Sturmian bounds for H₆⁵⁺ as a piece of the body-centred cubic lattice

Nuclei 1–6, each of charge 1, are fixed at (0,1,1), (1,0,0), (2,1,1), (3,2,0), (3,4,0) and (4,3,1), in units of 1.2/√3. An electron in ℝ³, at distances r₁, …, r₆ from them, has H = −½Δ − 1/r₁ − … − 1/r₆ in atomic units. We enclose its ground energy E.

Bounds are rounded outwards (lower ones down, upper ones up), and the ratios Mv/v up for E's lower bound and down for its upper one. Gaps and percentages of −E come from the printed bounds.

The point group C₂ makes the sites within {1,5}, {2,6} and {3,4} equivalent. The table gives the distances Rᵢⱼ, the potential of the other charges Zⱼ, and ⟨H⟩ (rounded up) in each nucleus's own 1s orbital. Distances, overlaps and matrices are shown rounded, but used unrounded.
site | to 1 | to 2 | to 3 | to 4 | to 5 | to 6 | Σ Zⱼ/Rᵢⱼ | 1s energy
1 | 0 | 1.2 | 1.39 | 2.30 | 3.02 | 3.10 | 2.64 | −2.84
2 | 1.2 | 0 | 1.2 | 1.96 | 3.10 | 3.02 | 2.83 | −2.96
3 | 1.39 | 1.2 | 0 | 1.2 | 2.30 | 1.96 | 3.33 | −3.34
Site 3 gives E ≤ −3.34, and merging all 6 units of charge gives E ≥ −18.

In the inner product of −½Δ + k²/2, k/rᵢ = Σₙ Pᵢₙ/n, where Pᵢₙ projects on the n² Sturmians of shell n about site i (hydrogen orbitals, all with exponent k). So H ≥ −k²/2 exactly when K = Σ ZᵢPᵢₙ/n is at most k (Birman–Schwinger). Past shell N, replacing 1/n by 1/(N+1) raises K and gives a lower bound on E, while replacing it by 0 gives an upper bound. As Σₙ Pᵢₙ = 1, either leaves a finite matrix.

For N = 1, K ≤ 3 + ½Σ ZᵢPᵢ₁, and that sum's nonzero eigenvalues are those of Mᵢⱼ = S(Rᵢⱼ)Zⱼ, with the overlap S(R) = (1+kR)e^(−kR). For a positive v, the top one lies between the least and greatest (Mv)ᵢ/vᵢ (Collatz–Wielandt). At k = 3.6, S(1.2) = 0.071, S(1.39) = 0.041, S(1.96) = 0.0070, S(2.30) = 0.0024 and the rest are under 0.0005. Here are M, with its columns summed over equivalent sites, and a v:
M | 1,5 | 2,6 | 3,4 | v | Mv/v
1 | 1.000 | 0.071 | 0.043 | 1 | 1.115
2 | 0.071 | 1.000 | 0.078 | 1 | 1.149
3 | 0.043 | 0.078 | 1.071 | 1 | 1.192
So K ≤ 3 + 1.192/2 ≤ 3.6, and E ≥ −6.48.
For the upper bound, K ≥ Σ ZᵢPᵢ₁. At k = 1.88, S(1.2) = 0.341, S(1.39) = 0.266, S(1.96) = 0.118, S(2.30) = 0.071, S(3.02) = 0.023 and S(3.10) = 0.020. Here are M, with its columns summed over equivalent sites, and a v:
M | 1,5 | 2,6 | 3,4 | v | Mv/v
1 | 1.023 | 0.361 | 0.337 | 5 | 1.995
2 | 0.361 | 1.023 | 0.459 | 6 | 1.935
3 | 0.337 | 0.459 | 1.341 | 8 | 1.895
So K reaches 1.895 ≥ 1.88, and E ≤ −1.7672.

More shells, with k tuned, give these bounds in interval arithmetic. Only functions invariant under C₂ are needed, as the ground state is positive.
N | functions | tail 6/(N+1) | lower | upper | gap/(−E) | time
1 | 3 | 3 | −6.41 | −1.81 | 118% | 20 ms
2 | 15 | 2 | −4.46 | −2.73 | 44% | 10 ms
3 | 42 | 3/2 | −4.05 | −3.37 | 17% | 20 ms
4 | 90 | 6/5 | −3.95 | −3.71 | 6.2% | 20 ms
6 | 273 | 6/7 | −3.909 | −3.867 | 1.1% | 60 ms
8 | 612 | 2/3 | −3.902 | −3.887 | 0.39% | 0.3 s
12 | 1950 | 6/13 | −3.8983 | −3.8936 | 0.12% | 3.9 s
From N = 8 to 12 the gap falls like N^−2.9. The upper bound passes site 3's −3.34 by N = 3. An uncertified Ritz calculation in 294 Gaussians gives −3.8965.

A cut only misprices the weight beyond it. Here, uncertified, are the N = 12 trial state's weights ⟨Pᵢₙ⟩ in percent, the Gaussians' ⟨1/rᵢ⟩ = −∂E/∂Zᵢ, and the same derivative of the N = 2 lower bound.
site | n=1 | 2 | 3 | 4 | 5 | n>5 | ⟨1/rᵢ⟩ | at N=2
1 | 7.1 | 19.4 | 29.3 | 23.1 | 12.1 | 9.0 | 0.635 | 0.973
2 | 11.4 | 24.6 | 29.0 | 19.1 | 9.3 | 6.6 | 0.722 | 1.07
3 | 36.4 | 35.9 | 18.3 | 6.9 | 1.1 | 1.4 | 1.10 | 1.32
So ⟨−½Δ⟩ ≈ −3.897 + 2×0.635 + 2×0.722 + 2×1.10 ≈ 1.0. Cutting only some sites from 8 shells to 2 drops the lower bound from −3.902 to −4.115 for {1,5} (5.5% of −E), −4.067 for {2,6} (4.2%) and −3.948 for {3,4} (1.2%).

Taking one nucleus away, with the others fixed, releases its repulsion less the rise in E:
removed | N | new E | repulsion lost | net energy released
1 | 8 | [−3.369, −3.357] | [2.6440, 2.6441] | [2.102, 2.120]
2 | 8 | [−3.323, −3.310] | [2.8308, 2.8309] | [2.242, 2.261]
3 | 8 | [−3.048, −3.030] | [3.3338, 3.3339] | [2.465, 2.489]
Losing nucleus 3 provably releases most among these.